Classical Heisenberg spins on the diamond lattice, with J₁, J₂, J₃ and J₄

The infinite diamond lattice has sites (0,0,0), (1,1,1), repeated with periods (2,2,0), (2,0,2) and (0,2,2), with metric R² = x² + y² + z². Each site has a classical unit vector S in three dimensions, and H = Σ J Sᵢ·Sⱼ, counting each pair once, with couplings labelled by symmetry class.

class | R² | example | pairs per site
1 | 3 | (0,0,0) to (1,1,1) | 2
2 | 8 | (0,0,0) to (2,2,0) | 6
3 | 11 | (0,0,0) to (−3,1,1) | 6
4 | 16 | (0,0,0) to (4,0,0) | 3

Bound the ground-state energy per site, E₀, for (J₁, J₂, J₃, J₄) = (−5, 3, 3, −3), (−10, 3, −2, 2), (6, 2, 2, 1) and (12, 11, 9, 11).

Decimal bounds are rounded outwards (lower ones down, upper ones up). The field that saturates the spins is rounded up, and gaps come from the printed bounds.

The Luttinger–Tisza method relaxes |S| = 1 on every site to ⟨|S|²⟩ = 1 on average. The energy is then a quadratic form in Fourier modes, so E₀ ≥ min λ(k), where λ is the lowest eigenvalue of Λ = ½ Σ J e^(ik·r), summed over the separations r from one sublattice to another. Here k·r = ux + vy + wz, and the sublattices are those of (0,0,0) and (1,1,1). The nonzero upper entries are
Λ₁₁ = Λ₂₂ = 2J₂(cos 2u cos 2v + cos 2u cos 2w + cos 2v cos 2w) + J₄(cos 4u + cos 4v + cos 4w)
Λ₁₂ = 2J₁(cos u cos v cos w − i sin u sin v sin w) + 2J₃(cos 3u cos v cos w + i sin 3u sin v sin w + cos u cos 3v cos w + i sin u sin 3v sin w + cos u cos v cos 3w + i sin u sin v sin 3w)

Symmetric points of the zone, with some exact eigenvalues, are:
k₁ = (0°, 0°, 0°): 6J₂ + 3J₄ − 2J₁ − 6J₃, 2J₁ + 6J₂ + 6J₃ + 3J₄
k₂ = (90°, 0°, 0°): 3J₄ − 2J₂ (×2)
k₃ = (90°, 45°, 0°): J₄ − 2J₂ (×2)
k₄ = (45°, 45°, 45°): J₁ − 3J₃ − 3J₄, 3J₃ − J₁ − 3J₄

For (−5, 3, 3, −3), in terms of each class's mean C = ⟨Sᵢ·Sⱼ⟩, the energy per site is E = −10C₁ + 18C₂ + 18C₃ − 9C₄ ≥ −55. A squared sum of the spins a, b, c, … of a cluster is never negative, and averaging it over the cluster's symmetry images constrains these means. Brackets give the classes of its pairs. Elaborate squares can do better than simple ones, but are listed only where they match the best bound from λ.
On the regular tetrahedron a (0,0,0), b (−2,2,0), c (−2,0,2), d (0,2,2) [all pairs in class 2], ⟨|a + b + c + d|²⟩ = 4 + 12C₂, so L₁ = 1 + 3C₂ ≥ 0.
On the 6-site cluster a (1,−1,−1), b (3,1,−1), c (0,0,0), d (2,2,0), e (3,−1,1), f (2,0,2) [ac, bd, ef in class 1; ab, ae, be, cd, cf, df in 2; ad, af, bc, bf, ce, de in 3], ⟨|a + b + c + d + e + f|²⟩ = 6 + 6C₁ + 12C₂ + 12C₃, so L₂ = 1 + C₁ + 2C₂ + 2C₃ ≥ 0.
On a (2,−2,0), b (0,0,0), c (4,0,0), d (2,2,0), e (3,−1,1), f (1,1,1) [ae, bf, ce, df in 1; ab, ac, bd, cd, ef in 2; af, be, cf, de in 3; ad, bc in 4], ⟨|a − b + c − d − e + f|²⟩ = 6 − 8C₁ − 2C₂ + 8C₃ − 4C₄, so L₃ = 3 − 4C₁ − C₂ + 4C₃ − 2C₄ ≥ 0. So E + 181/9 = (95/18)L₁ + (8/3)L₂ + (19/6)L₃ + (8/3)(1 − C₄) ≥ 0.
In floating point, λ = 1, −15, −9, −5 at the symmetric points. The least found is −16.2516, at k = (81.2°, 0°, 0°). A grid of N steps along each reciprocal period misses at most B(2π/N)²/8, where B sums bounds on Λ's second derivatives in those phases. With B = 387/4, the grids N = 8, 64, 8192 (refined only where needed, in interval arithmetic) have the least λ = −15, −16.2496, −16.25157, and so prove E₀ ≥ −22.5, −16.37, −16.2516, in 0.8 s.
Coplanar spins at azimuth k·r + φ on the site at r (one φ for each sublattice), with k = (81.2°, 0°, 0°), φ = (0°, 0°), all at polar angle 90° (as whenever none is given), have C = (0.152986, −0.302127, −0.046221, 0.939048) and E ≤ −16.2515. So −16.2516 ≤ E₀ ≤ −16.2515. Relative to the size of the upper bound, the gaps were 238% (bonds), 24% (squares) and 0.00062% (Luttinger–Tisza, all from the grid and rounding). The lower bound used only ⟨|S|²⟩ = 1, so it holds for every mode. The uniform mode has eigenvalue 17, so at magnetization M, E ≥ −16.2516 + 33.2516M², and a field h ≥ 66.51, which adds −hM, saturates the spins.

For (−10, 3, −2, 2), E = −20C₁ + 18C₂ − 12C₃ + 6C₄ ≥ −56.
On a (3,1,−1), b (0,0,0), c (4,0,0), d (2,2,0), e (1,1,1) [ac, ad, be, de in 1; ae, bd, cd in 2; ab, ce in 3; bc in 4], L₄ = ⟨|b + c + d − a − e|²⟩ = 5 − 8C₁ + 6C₂ − 4C₃ + 2C₄ ≥ 0.
On the centred tetrahedron a (0,0,0), b (2,2,0), c (1,1,1), d (2,0,2), e (0,2,2) [ac, bc, cd, ce in 1; ab, ad, ae, bd, be, de in 2], ⟨|a + b − 2c + d + e|²⟩ = 8 − 16C₁ + 12C₂, so L₅ = 2 − 4C₁ + 3C₂ ≥ 0.
On the sites of L₃, ⟨|a + b + c + d − e − f|²⟩ = 6 − 8C₁ + 10C₂ − 8C₃ + 4C₄, so L₆ = 3 − 4C₁ + 5C₂ − 4C₃ + 2C₄ ≥ 0. So E + 13 = (3/2)L₄ + (1/2)L₅ + (3/2)L₆ ≥ 0.
Here λ = −8, 0, −4, −10 at the symmetric points. The least found is −11.5378, at k = (31.8°, 31.8°, 31.8°). With B = 81, the grids N = 8, 64, 8192 have the least λ = −11.4868, −11.5336, −11.5378, and so prove E₀ ≥ −17.8, −11.632, −11.5379, in 2 s.
Coplanar spins with k = (31.8°, 31.8°, 31.8°), φ = (0°, −2°) have C = (0.60841, 0.19770, −0.05829, −0.60460) and E ≤ −11.5377. So −11.5379 ≤ E₀ ≤ −11.5377. The gaps were 385% (bonds), 13% (squares) and 0.0017% (Luttinger–Tisza, all from the grid and rounding).

For (6, 2, 2, 1), E = 12C₁ + 12C₂ + 12C₃ + 3C₄ ≥ −39.
On a (1,−1,−1), b (0,0,0), c (2,2,0), d (1,1,1), e (2,0,2) [ab, bd, cd, de in 1; ad, bc, be, ce in 2; ac, ae in 3], ⟨|2a + 2b + c + 2d + e|²⟩ = 14 + 24C₁ + 18C₂ + 8C₃, so L₇ = 7 + 12C₁ + 9C₂ + 4C₃ ≥ 0.
On a (0,0,0), b (−2,2,0), c (−3,1,1), d (1,1,1), e (0,2,2) [ad, bc, de in 1; ab, ae, be in 2; ac, bd, ce in 3; cd in 4], ⟨|a + 2b + 2c + 2d + e|²⟩ = 14 + 16C₁ + 10C₂ + 16C₃ + 8C₄, so L₈ = 7 + 8C₁ + 5C₂ + 8C₃ + 4C₄ ≥ 0.
On a (1,−1,−1), b (0,0,0), c (4,0,0), d (2,2,0), e (3,−1,1), f (1,1,1) [ab, bf, ce, df in 1; ae, af, bd, cd, ef in 2; ac, ad, be, cf, de in 3; bc in 4], ⟨|a + b + c + d + e + f|²⟩ = 6 + 8C₁ + 10C₂ + 10C₃ + 2C₄, so L₉ = 3 + 4C₁ + 5C₂ + 5C₃ + C₄ ≥ 0. So E + 9 = (3/10)L₂ + (9/40)L₇ + (3/8)L₈ + (3/2)L₉ ≥ 0.
Here λ = −9, −1, −3, −3 at the symmetric points. The least found is −9, at k₁.
Collinear spins with k = (0°, 0°, 0°), φ = (0°, 180°) have C = (−1, 1, −1, 1) and E = −9. So E₀ = −9. The gaps were 333% (bonds) and 0 (squares).

For (12, 11, 9, 11), E = 24C₁ + 66C₂ + 54C₃ + 33C₄ ≥ −177.
On a (3,1,−1), b (2,−2,0), c (0,0,0), d (4,0,0), e (1,1,1) [ad, ce in 1; ae, bc, bd in 2; ab, ac, be, de in 3; cd in 4], L₁₀ = ⟨|a + b + c + d + e|²⟩ = 5 + 4C₁ + 6C₂ + 8C₃ + 2C₄ ≥ 0.
On the regular octahedron a (2,0,−2), b (2,−2,0), c (0,0,0), d (4,0,0), e (2,2,0), f (2,0,2) [ab, ac, ad, ae, bc, bd, bf, ce, cf, de, df, ef in 2; af, be, cd in 4], ⟨|a + b + c + d + e + f|²⟩ = 6 + 24C₂ + 6C₄, so L₁₁ = 1 + 4C₂ + C₄ ≥ 0.
On the tetrahedron a (3,1,−1), b (2,−2,0), c (0,0,0), d (2,0,2) [bc, bd, cd in 2; ab, ac, ad in 3], L₁₂ = ⟨|2a + b + c + d|²⟩ = 7 + 6C₂ + 12C₃ ≥ 0.
On a (1,−1,−1), b (0,0,0), c (4,0,0), d (1,1,1) [ab, bd in 1; ad in 2; ac, cd in 3; bc in 4], L₁₃ = ⟨|a + b + 2c + d|²⟩ = 7 + 4C₁ + 2C₂ + 8C₃ + 4C₄ ≥ 0. So E + 109/2 = (5/4)L₁₀ + (23/2)L₁₁ + (1/2)L₁₂ + (19/4)L₁₃ ≥ 0.
Here λ = 21, 11, −11, −48 at the symmetric points. The least found is −48, at k₄. With B = 2583/8, the grids N = 8, 64, 8192 each have the least λ = −48, and so prove E₀ ≥ −72.9, −48.39, −48.0001, in 0.4 s.
Collinear spins with k = (45°, 45°, 45°), φ = (0°, 45°) have C = (1/2, 0, −1/2, −1) and E = −48. So −48.0001 ≤ E₀ ≤ −48. The gaps were 269% (bonds), 14% (squares) and 0.00021% (Luttinger–Tisza, all from the grid and rounding).